A donor in a flat parabolic dot

The confinement has ω_x = 0.25 and ω_y = 1. In effective atomic units and without spin, H = ½p² + 0.03125x² + ½y² − 1/r. Enclose E, the lowest level with odd parity under x → −x and odd parity under y → −y, in the 2D continuum.

Bounds, including intermediate ones, are rounded outwards (lower ones down, upper ones up). Gaps and percentages come from the printed numbers.

Expanded, H = H₀ − 1/r with H₀ = ½p² + 0.03125x² + ½y². Its normal modes have Ω = 0.25 along x, with one quantum of 0.25 for the odd parity; Ω = 1 along y, with one quantum of 1 for the odd parity. So its spectrum in the sector starts at E₀ = 1.875.

Dropping the harmonic terms leaves the Coulomb level n = 5/2, so E ≥ −2/25. Giving 0.13p² to the attraction puts its level n = 5/2 at −0.08/0.26. Then H₀ − 0.13p² starts at 1.875·√0.74 ≥ 1.6129. Together, E ≥ 1.3052. From above, the trial function r² e^(−λr) with n, abs(m) = 5/2, 2 has ⟨H⟩ = 0.5λ² − 0.4λ + (357/128)/λ², and λ = 1.6 gives E ≤ 1.7295.

To prove E ≥ ε, show that H − ε has no negative eigenvalue. For a share t of the kinetic energy, write H − ε = [t(p² + λ²)/2 − 1/r] + W. The bracket is diagonal in the Sturmians, which are Coulomb functions with the common exponent λ and ⟨1/r⟩ = 1. Its entries are tλn − 1, with n = radial nodes + |m| + ½, so only the first few are negative. If W ≥ 0, then W ≥ WP(PWP)⁻¹PW for any projector P (Aronszajn), and with P on a few Sturmians that leaves a finite matrix. For one function φ, with w = ⟨s, Wφ⟩ on each Sturmian s, the determinant changes sign, so that one negative eigenvalue is lifted, if ⟨φ, Wφ⟩ + Σw²/(tλn − 1) < 0. Sturmians left out of a table have w = 0.

Take t = 0.197, λ = 1.8 and ε = 1.36. Then H₀ − 0.0985p² starts at 1.875·√0.803 ≥ 1.6801. That is at least ε + tλ²/2 = 1.67914, so W ≥ 0. For the single Sturmian φ with n, abs(m) = 5/2, 2,
  Wφ = [3.6135/r − 2.98 + 0.03125x² + ½y²]φ.
The table has each operator's element between s and φ at λ = 1. By scaling, w is their sum with the weights −2.98/1.8 ≈ −1.65556, 0.03125/1.8³ ≈ 0.00535837 and 0.5/1.8³ ≈ 0.0857339, plus 3.6135 for s = φ.
s (n, abs(m)) | overlap | x² | y² | w | tλn − 1 | w²/(tλn − 1)
5/2, 2 | 5/2 | 105/8 | 105/8 | 0.6702 | −0.1135 | −3.957
7/2, 2 | −√5/2 | −63√5/8 | −63√5/8 | 0.2469 | 0.2411 | 0.2528
9/2, 2 | 0 | 21√15/8 | 21√15/8 | 0.9261 | 0.5957 | 1.440
9/2, 4 | 0 | 9√105/8 | −9√105/8 | −0.9266 | 0.5957 | 1.441
11/2, 2 | 0 | −3√35/8 | −3√35/8 | −0.2021 | 0.9503 | 0.04298
11/2, 4 | 0 | −3√105/8 | 3√105/8 | 0.3089 | 0.9503 | 0.1004
The last column and ⟨φ, Wφ⟩ = 0.6702 add up to −0.0096 < 0. That lifts the bracket's only negative entry, so E ≥ 1.36.

Now P takes all Sturmians with n ≤ N. The upper bound is Rayleigh–Ritz's in the same shells, with its own λ, and both are checked in interval arithmetic.
N | functions | λ | t | lower | upper | gap/binding | seconds, given λ
5/2 | 1 | 1.9 | 0.184 | 1.361 | 1.73 | 0.77 | 0.02
7/2 | 2 | 2.5 | 0.124 | 1.367 | 1.63 | 0.55 | 0.03
9/2 | 4 | 2 | 0.164 | 1.385 | 1.459 | 0.15 | 0.03
13/2 | 9 | 2 | 0.162 | 1.3913 | 1.409 | 0.037 | 0.03
17/2 | 16 | 2.5 | 0.1172 | 1.39517 | 1.3981 | 0.0061 | 0.04
23/2 | 30 | 3 | 0.08779 | 1.395729 | 1.39599 | 5.4e-4 | 0.04
31/2 | 56 | 3 | 0.08778 | 1.3957672 | 1.3957772 | 2.1e-5 | 0.08
43/2 | 110 | 3 | 0.08778 | 1.39577253 | 1.39577268 | 3.1e-7 | 0.2
The binding energy obeys 0.47922732 ≤ E₀ − E ≤ 0.47922747, and relative gaps use its lower end. The earlier lower bounds fall short of the best upper one by 308% (free atom), 19% (shared kinetic energy) and 7.5% (one-function projection).

Keeping only the lowest angular momenta, at N = 31/2 and the same λ, with t searched afresh:
max abs(m) | its weight in ψ at N = 43/2 (uncertified) | lower | upper
2 | 0.8328 | 1.367 | 1.60
4 | 0.1451 | 1.3918 | 1.436
6 | 0.0194 | 1.39526 | 1.4033
8 | 0.0024 | 1.39569 | 1.3971
10 | 2.8e-4 | 1.395756 | 1.39597

The best Ritz function's moments (uncertified), with the first trial's in brackets, are ⟨1/r⟩ ≈ 0.523 (0.640), ⟨x²⟩ ≈ 3.95 (2.05) and ⟨y²⟩ ≈ 1.41 (2.05).

Other levels, bounded the same way:
sector | level | lower | upper | level − E ≥ | ≤
even in x, even in y | 1 | −1.91064 | −1.91061 | −3.30642 | −3.30638
odd in x, even in y | 1 | 0.26514 | 0.26518 | −1.13064 | −1.13059
even in x, odd in y | 1 | 0.79795 | 0.79797 | −0.59783 | −0.59780

Varying a factor on the confining frequencies:
factor | E₀ | binding at least | at most
0.3 | 0.5625 | 0.28271 | 0.28274
0.7 | 1.3125 | 0.40815 | 0.40816
1 | 1.875 | 0.47922 | 0.47923
1.4 | 2.625 | 0.55902 | 0.55903